Onsager's lower bound for Bk¹³⁺

The berkelium ion Bk¹³⁺ has 84 electrons and a fixed nucleus, with H = Σᵢ(−½∇ᵢ² − 97/rᵢ) + W (continuum, nonrelativistic, atomic units), where W sums 1/rᵢⱼ over 3486 pairs. Bound its lowest energy E by replacing W with a one-electron potential.

Bounds are rounded outwards (lower ones down, upper ones up). Gaps and percentages come from the printed numbers.

The Hartree–Fock determinant [Xe] 4f¹⁴ 5d¹⁰ 5f⁵ 6s ⁷H° gives E ≤ −29054. Its repulsion, 10158, is a spherical Hartree energy of 10621 less X = 463 for exchange and self-interaction. Dropping W leaves hydrogenic shells with 2, 8, 18, 32 and 24 electrons, so E ≥ −97²(2/2 + 8/8 + 18/18 + 32/32 + 24/50) ≥ −42153.

Smear each electron into a unit cloud ∝ exp(−|x − xᵢ|²/s²). By Newton's theorem two clouds repel by at most 1/rᵢⱼ, and the 84 clouds minus any screening charge σ have positive Coulomb energy, a square that we drop. If σ is a sum of Gaussians with charges q and radii a,

W ≥ Σᵢu(rᵢ) − D,  u(r) = Σq erf(r/√(a² + s²))/r − 1/(√(2π)s),  D = ΣΣqq′/√(π(a² + a′²)).

The electrons are now independent, so E is at least the sum of the 84 lowest levels of −½∇² − 97/r + u, less D. One Gaussian, with q = 67.5, a = 0.2 and s = 0.052, makes u = 67.5 erf(r/√0.042704)/r − 1/(0.052√(2π)) and D = 67.5²/(0.2√(2π)) ≤ 9088.41. Sturm counts bound the levels from below, per electron: 1s² −4344.52, 2s² −827.57, 2p⁶ −824.13, 3s² −217.16, 3p⁶ −211.02, 3d¹⁰ −197.89, 4s² −72.24, 4p⁶ −67.47, 4d¹⁰ −57.22, 5s² −40.52, 4f¹⁴ −40.09, 5p⁶ −38.53, 5d¹⁰ −34.55, 5f⁶ −28.41, so E ≥ −21479.24 − 9088.41 ≥ −30568.

Mean radii run from 0.016 to 1.3, so let each electron take, at each r, the allowed s that makes u largest. Each row refits the parameters (the first four rows start from the later ones), and its gap is measured from −29054.

Gaussians in σ | total charge | allowed widths | E ≥ | gap | gap/X | seconds
1 | 67.5 | 0.052 | −30568 | 1514 | 3.27 | 0.6
5 | 83.82 | 0.041 | −29998 | 944 | 2.04 | 0.7
4 | 83.9 | 0.024, 0.084 | −29674 | 620 | 1.34 | 0.7
5 | 83.83 | 0.019, 0.046, 0.12 | −29592 | 538 | 1.16 | 1
1 | 64.8 | all | −30298 | 1244 | 2.69 | 0.4
2 | 77.6 | all | −29603 | 549 | 1.19 | 0.5
3 | 82.3 | all | −29519 | 465 | 1.00 | 1
4 | 83.5 | all | −29504 | 450 | 0.972 | 2
5 | 83.9 | all | −29503 | 449 | 0.970 | 2

Of the first row's gap, more Gaussians alone remove 38%, free widths alone 18%, and both 70%.

With the single width 0.041, (q, a) = (0.72, 0.039), (4.8, 0.051), (14.3, 0.095), (34.1, 0.24), (29.9, 0.66) gives D ≤ 10051.27 and, per electron, the lower bounds 1s² −4256.32, 2s² −770.29, 2p⁶ −758.80, 3s² −206.17, 3p⁶ −196.73, 3d¹⁰ −175.37, 4s² −64.81, 4p⁶ −59.93, 4d¹⁰ −49.83, 4f¹⁴ −35.03, 5s² −26.97, 5p⁶ −24.95, 5d¹⁰ −21.14, 6s² −17.19, 5f⁴ −16.54, so E ≥ −19945.94 − 10051.27 ≥ −29998.

The last row's (q, a) = (1.5, 0.014), (5.4, 0.04), (13.7, 0.097), (32.8, 0.24), (30.5, 0.63) gives D ≤ 10553.67 (the unrounded sum of self-energies near 64.1, 291, 772, 1788, 589 and cross terms near 216, 237, 231, 81.9, 796, 821, 294, 1959, 740, 1674). At a few radii, with one term for each Gaussian and the smeared electron's self-energy last, adding the terms as rounded:

r | best s | u(r) | screened charge 97 − ru
0.01 | 0.011 | 86 + 144 + 158 + 154 + 55 − 36 = 561 | 91.4
0.03 | 0.017 | 47 + 121 + 152 + 153 + 55 − 23 = 505 | 81.9
0.1 | 0.035 | 15.0 + 53.6 + 113.7 + 144.4 + 54.1 − 11.4 = 369.4 | 60.1
0.3 | 0.083 | 5.0 + 18.0 + 45.6 + 99.0 + 50.4 − 4.8 = 213.2 | 33.0
1 | 0.31 | 1.50 + 5.40 + 13.70 + 32.79 + 29.16 − 1.29 = 81.26 | 15.7
3 | 1.2 | 0.50 + 1.80 + 4.56 + 10.93 + 10.15 − 0.33 = 27.61 | 14.2

Its lowest levels, beside those of the bare nucleus:

subshell | electrons | −97²/2n² | level ≥ | running sum
1s | 2 | −4705 | −4160.16 | −8320.32
2s | 2 | −1176 | −741.66 | −9803.64
2p | 6 | −1176 | −721.08 | −14130.12
3s | 2 | −523 | −198.20 | −14526.52
3p | 6 | −523 | −187.62 | −15652.24
3d | 10 | −523 | −167.34 | −17325.64
4s | 2 | −294 | −58.39 | −17442.42
4p | 6 | −294 | −53.30 | −17762.22
4d | 10 | −294 | −43.63 | −18198.52
4f | 14 | −294 | −30.06 | −18619.36
5s | 2 | −188 | −19.38 | −18658.12
5p | 6 | −188 | −17.27 | −18761.74
5d | 10 | −188 | −13.45 | −18896.24
5f | 6 | −188 | −8.74 | −18948.68

So E ≥ −18948.68 − 10553.67 ≥ −29503, and the gap of 449 is 1.5% of the upper bound's size and 4.4% of the repulsion. Compared with the determinant, the lowest filling has 1 more in 5f, with 1 fewer in 6s. Deleting each Gaussian in turn, without refitting, costs 62, 375, 1122, 2396 and 664.

Evaluating each step in the determinant splits the gap (uncertified):

source | first row | last row
smearing | 611 | 194
square: clouds about their spherical mean | 356 | 249
square: that mean minus σ | 454 | 2
the rest: orbital relaxation, mesh and rounding | 93 | 4

The hole energy, u minus the potential of σ, stands in for exchange. Per electron:

orbital | ⟨r⟩ | s there | exchange | hole energy | ratio
1s | 0.016 | 0.012 | −34.2 | −52.5 | 1.5
2s | 0.065 | 0.026 | −14.4 | −25.0 | 1.7
2p | 0.055 | 0.024 | −14.3 | −27.7 | 1.9
3s | 0.16 | 0.050 | −7.48 | −13.6 | 1.8
3p | 0.15 | 0.047 | −7.35 | −14.3 | 1.9
3d | 0.13 | 0.043 | −7.22 | −15.1 | 2.1
4s | 0.34 | 0.093 | −4.08 | −7.41 | 1.8
4p | 0.34 | 0.093 | −3.93 | −7.53 | 1.9
4d | 0.33 | 0.091 | −3.66 | −7.57 | 2.1
4f | 0.32 | 0.088 | −3.26 | −7.53 | 2.3
5s | 0.69 | 0.20 | −1.90 | −3.64 | 1.9
5p | 0.71 | 0.21 | −1.75 | −3.54 | 2.0
5d | 0.77 | 0.23 | −1.44 | −3.27 | 2.3
5f | 0.91 | 0.27 | −1.13 | −2.66 | 2.4
6s | 1.3 | 0.44 | −0.583 | −1.60 | 2.7

Summed over the determinant's electrons, hole energies overshoot exchange by 37, 102, 133, 127, 40 and 1.0 in shells n = 1, 2, 3, 4, 5 and 6. The gap is 55 times the 6s orbital's binding energy, 8.20, far too coarse for ionization energies.